Grand potential of free fermions on a three-dimensional net with coordination 5, 6 and 7 at T = 1

The infinite net has sites A, B and C in each cell (r₁,r₂,r₃). The bonds are A–A(1,0,0), A–A(0,1,0), A–B, A–C(0,0,−1), B–B(0,1,0), B–C, B–C(0,−1,0), C–C(1,0,0), C–C(0,1,0) and their translates, where a bare letter means cell 0. Spinless fermions hop with the one-particle matrix h, whose elements are −1 on every bond, at zero chemical potential. With Boltzmann's constant 1, bound W = −T ln 2 − Ω, where Ω is the grand potential per site.

Bounds are rounded outwards (lower ones down, upper ones up), and the gaps between them come from the printed numbers.

Over h's eigenvalues ε, Ω = ⟨ε⟩/2 − T⟨ln 2cosh(ε/2T)⟩. So W is the mean of g(x) = ln cosh((1/2)√x) over the spectrum of x = h². As a sum of T ln(1 + x/ν²) over Matsubara frequencies ν, g has derivatives of alternating sign. The absolute entries of h map the site weights (2, 2, 3) to (13, 12, 18), at most 13/2 times as much, so x ≤ 169/4.

Summing the squares in a row of hᵏ gives the diagonal of h²ᵏ.
At A, h²: 6×1² = 6; h⁴: 6² + 10×2² + 10×1² = 86; h⁶: 16² + 2×15² + 2×14² + 12² + 4×6² + 26×3² + 8×2² + 14×1² = 1666; h⁸: 86² + 2×52² + 2×49² + 4×44² + 2×36² + 2×28² + 2×25² + 6×24² + 8×12² + 18×8² + 4×7² + 12×6² + 30×4² + 20×3² + 6×2² + 10×1² = 37842.
At B, h²: 5×1² = 5; h⁴: 5² + 6×2² + 13×1² = 62; h⁶: 2×13² + 3×12² + 6² + 2×4² + 26×3² + 6×2² + 18×1² = 1114; h⁸: 62² + 2×44² + 2×40² + 2×36² + 2×27² + 4×26² + 5×24² + 2×23² + 4×12² + 21×8² + 2×7² + 14×6² + 30×4² + 8×3² + 15×2² + 16×1² = 24758.
At C, h²: 7×1² = 7; h⁴: 7² + 12×2² + 13×1² = 110; h⁶: 2×18² + 3×16² + 2×13² + 5×6² + 2×4² + 30×3² + 10×2² + 14×1² = 2290.

For k = 0, 1, …, the moments mₖ = ⟨xᵏ⟩ begin 1, 6, 86, 1690, 39214, 3018728/3, 27616190, 2386548028/3. The means of (169/4 − x)xᵏ begin 145/4, 335/2, 3887/2, 64377/2, 3903293/6, 44692688/3.

A Gauss, Radau or Lobatto rule replaces the spectrum by a few weighted nodes with the same moments up to order K, fixing none, one or both ends of x's range as nodes. The others are the roots of a polynomial that is orthogonal under the weight which vanishes at those ends. The rule integrates a Hermite interpolant of g, whose remainder has one sign, so rules with a node at 0 give lower bounds and the others upper bounds.
K = 1: Lobatto gives (145/169) g(0) + (24/169) g(169/4), so W ≥ 0.363.
   Gauss gives g(6), so W ≤ 0.615.
K = 2: Radau gives (25/43) g(0) + (18/43) g(43/3), so W ≥ 0.511.
   Radau gives (841/873) g(134/29) + (32/873) g(169/4) ≈ 0.474 + 0.094, so W ≤ 0.568.
K = 3: Lobatto gives 0.5163 g(0) + 0.4710 g(3887/335) + 0.01265 g(169/4) ≈ 0 + 0.491 + 0.032, so W ≥ 0.523.
   Gauss, from the roots of 25x² − 587x + 1372, gives 0.8151 g(2.632) + 0.1849 g(20.85) ≈ 0.243 + 0.296, so W ≤ 0.539.
K = 4: Radau, from the roots of 343x² − 11243x + 64538, gives 0.4118 g(0) + 0.49699 g(7.4199) + 0.091187 g(25.359) ≈ 0 + 0.36399 + 0.16698, so W ≥ 0.5309.
   Radau, from the roots of 339165x² − 6730375x + 12915052, gives 0.76044 g(2.1524) + 0.234465 g(17.6916) + 0.005093 g(169/4) ≈ 0.18851 + 0.33405 + 0.01303, so W ≤ 0.5356.
K = 5: Lobatto, from the roots of x² − 28.75x + 141.4, gives 0.37725 g(0) + 0.49678 g(6.298) + 0.12377 g(22.45) + 0.0021958 g(169/4) ≈ 0 + 0.3178 + 0.2085 + 0.0056, so W ≥ 0.5319.
   Gauss, from the roots of 159468x³ − 6684193x² + 64217399x − 79964716, gives 0.6519 g(1.459) + 0.29722 g(12.134) + 0.050925 g(28.322) ≈ 0.1123 + 0.3206 + 0.1005, so W ≤ 0.5334.

Gaps are relative to the last row's midpoint, W ≈ 0.533, and some odd K are skipped.
K | W ≥ | W ≤ | gap/W
6 | 0.53259 | 0.53307 | 0.090%
7 | 0.53270 | 0.53286 | 0.030%
8 | 0.532770 | 0.532823 | 0.0099%
10 | 0.5327897 | 0.5327958 | 0.0011%
12 | 0.53279197 | 0.53279270 | 0.00014%
13 | 0.53279213 | 0.53279238 | 4.7×10⁻⁵%
These rules and 14 exact moments took 0.3 s. The high-temperature series begins 3/4 − 43/96 + 169/288 − 47617/46080 ≈ −0.1445, with growing terms from the second on. At K = 8, knowing only x ≤ 169/2 gives W ≤ 0.532840, and having no ceiling W ≤ 0.532858, which multiply the gap by 1.3 and 1.7.

Now reverse the hopping's sign on the B–B(0,1,0) bonds.
At A, h²: 6×1² = 6; h⁴: 6² + 8×2² + 10×1² = 78; h⁶: 16² + 2×14² + 2×13² + 8² + 4×6² + 12×3² + 8×2² + 28×1² = 1362.
At B, h²: 5×1² = 5; h⁴: 5² + 13×1² = 38; h⁶: 2×9² + 8² + 2×6² + 2×3² + 9×2² + 42×1² = 394.
At C, h²: 7×1² = 7; h⁴: 7² + 8×2² + 13×1² = 94; h⁶: 3×16² + 2×14² + 2×9² + 4×6² + 12×3² + 13×2² + 32×1² = 1658.
The moments become 1, 6, 70, 1138, 22318, 1461088/3, …, first differing at m₂. With the same K for both models, it takes K = 3 to prove that this lowers Ω, by W ≥ 0.548 against the old bound, W ≤ 0.539.